Making a bootstrap see the offset charge of a Cooper-pair box with Josephson energy −2 cos φ

An island has H = 4(n − g)² + V in units of e²/2C, with V = −2 cos φ and offset charge g = 0.2. The phase has period 2π, and n = −i d/dφ counts Cooper pairs, with no cut-off. Bound the ground energy E₀.

Bounds, including those on the charging energy, ε and the shift, are rounded outwards (lower ones down, upper ones up). Gaps and percentages come from the printed numbers.

The charging energy is 4n² − 1.6n + 0.16. With u = exp(iφ), n − g has the same commutators as n, so squares alone can't prove more than the ground energy at g = 0. But charges are integers, which makes P = n(n − 1) nonnegative.

Subtracting
  0.7n(n − 1)
leaves the charging energy 3.3n² − 0.9n + 0.16, which is at least 0.0986 for all real n. Its offset can only raise the energy, so E₀ ≥ 0.0986 + min ε, where ε is the local energy of any exp F under 3.3n² + V. Take
  F = 0.4 cos φ
  ∂F = −0.4 sin φ
  ε = −0.264 − 0.68 cos φ + 0.264 cos 2φ
A sum of squares proves ε ≥ −0.75, so E₀ ≥ −0.6514. With more harmonics,
  F = 0.51 cos φ − 0.02 cos 2φ
  ε = −0.431805 − 0.24968 cos φ + 0.165165 cos 2φ − 0.06732 cos 3φ + 0.00264 cos 4φ
Now ε ≥ −0.6, so E₀ ≥ −0.5014. On the charge states −1, 0, 1, 2,
  H = [5.76, −1, 0, 0; −1, 0.16, −1, 0; 0, −1, 2.56, −1; 0, 0, −1, 12.96],
and the vector (0.16, 1, 0.35, 0.03) gives E₀ ≤ −0.3553.

Level L imposes ⟨O†O⟩ ≥ 0 on products of up to L of V's exponentials, or up to L − 1 and one charge, and ⟨O†PO⟩ ≥ 0 on products of up to L − 1. The duals are checked exactly. The gap is the distance to the best upper bound, relative to the shift E₀(g) − E₀(0) ≈ 0.0984.

L | free moments | lower bound without P | with P | gap | seconds
1 | 5 | −0.670 | −0.645 | 2.9 | 0.02
2 | 11 | −0.468 | −0.378 | 0.22 | 0.02
3 | 17 | −0.45569 | −0.35773 | 0.0097 | 0.03
4 | 23 | −0.455158 | −0.356810 | 3.1×10⁻⁴ | 0.04
5 | 29 | −0.45513923 | −0.35677979 | 6.3×10⁻⁶ | 0.07

A trial state with |n| ≤ 30 gives E₀ ≤ −0.35677917. At g = 0, the last bound without P and a similar trial state put E₀(0) in [−0.45513923, −0.45513860], so the shift lies in [0.09835881, 0.09836006]. At level 2 the heaviest term with P is about 1.4 O†PO, with O ≈ 1 − 0.1u − 0.2u⁻¹, rounded to tenths and without any smaller terms.

kept at level 3 (selected cases) | lower bound | part of the full gain
no P | −0.45569 | 0%
only ⟨P⟩ ≥ 0 | −0.43407 | 22.1%
⟨O†PO⟩ with up to one exponential | −0.36341 | 94.2%
everything | −0.35773 | 100%

The last optimum without P has ⟨n⟩ = g and ⟨n(n − 1)⟩ = −0.065, which no integer charge allows.

As the offset varies:

g | E₀, from level 3 and a trial state
0.1 | [−0.43020, −0.42941]
0.3 | [−0.25375, −0.25336]
0.4 | [−0.153806, −0.153710]
0.5 | [−0.110284, −0.110248]